The low levels of HeH₇⁸⁺ as a centred hexagonal pyramid

Nucleus 1 (charge 2) is at (0,0,0); nuclei 2–7 (charge 1) are at height z = 0, 1.5 from the z axis, at azimuths 0°, 60°, …, 300°; nucleus 8 (charge 1) is at (0,0,1.2). They are held fixed. An electron in ℝ³, at distances r₁, …, r₈ from them, has H = −½Δ − 2/r₁ − 1/r₂ − … − 1/r₈ in atomic units. Which levels lie below −3.51125, and in what order?

Bounds are rounded outwards (lower ones down, upper ones up). Gaps come from the printed bounds.

The point group C₆v makes the sites within {2–7} equivalent. Its 6 symmetry sectors are named here by a function that belongs to each, about the centroid, (s) being the invariant one and φ the azimuth; (x,y) and (xy) are 2-fold. The second level of (s) is called 2(s). One s orbital on each of the 8 sites spans 3×(s), (x,y), (xy) and (cos 3φ), and the 24 p orbitals span 4×(s), 5×(x,y), 3×(xy), 2×(cos 3φ), (sin 3φ) and (sin 6φ).

The table gives the distances Rᵢⱼ and, from their unrounded values, the potential of the other charges Zⱼ and ⟨H⟩ (rounded up) in each nucleus's own 1s orbital.
site | to 1 | to 2 | to 3 | to 4 | to 5 | to 6 | to 7 | to 8 | Σ Zⱼ/Rᵢⱼ | 1s energy
1 | 0 | 1.5 | 1.5 | 1.5 | 1.5 | 1.5 | 1.5 | 1.2 | 4.83 | −6.77
2 | 1.5 | 0 | 1.5 | 2.60 | 3 | 2.60 | 1.5 | 1.92 | 4.29 | −4.40
8 | 1.2 | 1.92 | 1.92 | 1.92 | 1.92 | 1.92 | 1.92 | 0 | 4.79 | −4.76

By Birman–Schwinger, the levels below −(2.65)²/2 are as many as the eigenvalues above 2.65 of Σ ZᵢPᵢₙ/n, where Zᵢ is site i's charge and Pᵢₙ projects on its shell n of Sturmians (hydrogen orbitals with exponent 2.65) in the inner product of −½Δ + 3.51125. Past shell N, replacing 1/n by 0 can only lower that count, and by 1/(N+1) only raise it. The larger count is finite once 9/(N+1) < 2.65, from N = 3 on. Interval arithmetic gives these numbers of levels in each sector, and of states in all:
N | (s) | (x,y) | (xy) | others | states | time
2 | ≥1 | ≥0 | ≥0 | ≥0 | ≥1 | 10 ms
3 | 1–6 | 0–3 | 0–1 | 0–1 | 1–15 | 30 ms
4 | 2–4 | 1 | 0–1 | 0–1 | 4–9 | 40 ms
6 | 3 | 1 | 1 | 0 | 7 | 70 ms
So exactly 7 states, not counting spin, lie below −3.51125.

Moving the exponent from 2.65 until a count changes encloses each level E.
level | N=4 (0.1 s) | N=8 (0.3 s) | N=13 (3.2 s) | functions | last gap/(−E)
1(s) | [−7.06, −6.23] | [−6.864, −6.795] | [−6.844, −6.824] | 695 | 0.3%
2(s) | [−4.80, −3.92] | [−4.568, −4.539] | [−4.5594, −4.5524] | 695 | 0.2%
3(s) | [−4.62, −3.17] | [−4.336, −4.254] | [−4.313, −4.291] | 695 | 0.5%
1(x,y) | [−5.01, −4.12] | [−4.887, −4.865] | [−4.8811, −4.8760] | 1095 | 0.1%
1(xy) | [−4.08, −2.63] | [−3.784, −3.734] | [−3.7718, −3.7630] | 1083 | 0.2%
Of 7 pairs of levels in different sectors, these columns order 3, 7 and 7. N = 13 proves 1(s) < 1(x,y) < 2(s) < 3(s) < 1(xy).

The first excitation, to 1(x,y), costs between 1.94 and 1.97.

With all lengths times 2, N = 13 gives 1(s) in [−4.458, −4.371], 1(x,y) in [−2.9591, −2.9511], 2(s) in [−3.005, −2.978], 3(s) in [−2.841, −2.820] and 1(xy) in [−2.576, −2.556]. So on the way 1(x,y) crosses 2(s).